Seven quantum particles joined as a network of 16 bonds: bounds from springs

Seven distinguishable particles of mass 1 move in the three-dimensional continuum at zero total momentum. They are bonded along 12, 13, 14, 15, 16, 17, 26, 27, 34, 35, 45, 46, 47, 56, 57, 67, and H = Σpᵢ²/2mᵢ + Σ_bonds v(r), with ħ = 1. Bound the ground-state energy E for v = −1/√r and v = r⁶.

Bounds are rounded outwards (lower ones down, upper ones up), and the constants in their formulas in the safe direction. Percentages come from the printed numbers.

If the kinetic energy is at least Σap², with each p conjugate to its bond, then E is at least the sum of the lowest levels e(a) of ap² + v. The naive split divides each particle's 1/2m equally among its bonds. Any springs kr²/2 on the bonds give a split that wastes nothing: if their ground state has ⟨r²⟩ = (3/2)D on a bond, then a = kD²/2 and p = Σₗ⟨rₗ·r⟩pₗ/⟨r²⟩ (optimized Hall–Post). In the tables D, a and e are rounded down in turn, and sums count each bond of a row. For k = 1 the normal modes' z = ω² solve (z − 4)(z − 6)²(z − 7)(z² − 9z + 16) = 0, and are 2.44, 4, 6, 6, 6.56, 7, so Σω = ΣD ≈ 13.67.
bonds | naive a | D | a
12, 13 | 1/12 + 1/6 = 1/4 | 0.91079 | 0.41476
14, 15, 16, 17 | 1/12 + 1/10 = 11/60 | 0.79285 | 0.31430
26, 27, 34, 35 | 1/6 + 1/10 = 4/15 | 0.92776 | 0.43036
45, 67 | 1/10 + 1/10 = 1/5 | 0.81649 | 0.33332
46, 47, 56, 57 | 1/10 + 1/10 = 1/5 | 0.83268 | 0.34667

For v = −1/√r, scaling gives e(a) ≥ −0.438042/a^(1/3). The best springs obey k ∝ 1/D^(5/4), solved by iteration (0.06 s) and rounded.
bond | naive e | e at k = 1 | tuned k | D | a | e
12 (×2) | −0.6954 | −0.5874 | 0.77 | 1.0156 | 0.3971 | −0.5960
14 (×4) | −0.7711 | −0.6443 | 1 | 0.8199 | 0.3361 | −0.6301
26 (×4) | −0.6806 | −0.5802 | 0.74 | 1.0400 | 0.4001 | −0.5945
45 (×2) | −0.7491 | −0.6318 | 0.96 | 0.8497 | 0.3465 | −0.6237
46 (×4) | −0.7491 | −0.6236 | 0.94 | 0.8639 | 0.3507 | −0.6212
Summing over bonds gives E ≥ −11.6922 (naive), −9.8308 (k = 1) and −9.8226 (tuned k). Parabolas α + 0.0788 kr²/2 that touch v lie above it, so envelope theory gives Σα + (3/2)Σω ≤ −13.4745 + 19.2036 × √0.0788, and E ≤ −8.0837. A Gaussian with variances sD has ⟨H⟩ ≤ 4.8009/s − 14.094/s^(1/4), so E ≤ −9.5348 at s = 1.51. Write it as exp(−ρ²/4s). Any function of this hyperradius ρ sees at most −1.0669∇² − 28.516/√ρ in 18 dimensions, the operator that reproduces those terms, so E ≤ −9.5866.
Thus −9.8226 ≤ E ≤ −9.5866. Relative to the best upper bound, the three splits fall short by 22%, 2.5% and 2.5%, and the envelope misses by 16%. Tuning the springs closes 3% of the gap left at k = 1.

For v = r⁶, scaling gives e(a) ≥ 4.33859 a^(3/4). The best springs obey k ∝ D², solved by iteration (0.06 s) and rounded.
bond | naive e | e at k = 1 | tuned k | D | a | e
12 (×2) | 1.533 | 2.2423 | 0.98 | 0.93627 | 0.42953 | 2.3019
14 (×4) | 1.215 | 1.8211 | 0.81 | 0.85373 | 0.29518 | 1.7374
26 (×4) | 1.609 | 2.3052 | 1 | 0.94897 | 0.45027 | 2.3848
45 (×2) | 1.297 | 1.9032 | 0.84 | 0.87287 | 0.31999 | 1.8458
46 (×4) | 1.297 | 1.9601 | 0.88 | 0.88976 | 0.34833 | 1.9671
Summing over bonds gives E ≥ 22.144 (naive), 32.6366 (k = 1) and 32.6526 (tuned k). Parabolas α + 3.49 kr²/2 that touch v lie below it, so envelope theory gives Σα + (3/2)Σω ≥ −12.154 + 19.493 × √3.49, and E ≥ 24.261. A Gaussian with variances sD has ⟨H⟩ ≤ 4.8734/s + 1228.2 s³, so E ≤ 34.074 at s = 0.191. Functions of its hyperradius see at most −1.0830∇² + 0.15508 ρ⁶ in 18 dimensions, so E ≤ 33.662.
Thus 32.6526 ≤ E ≤ 33.662. Relative to the best upper bound, the three splits fall short by 34%, 3.0% and 3.0%, and the envelope misses by 28%. Tuning the springs closes 2% of the gap left at k = 1.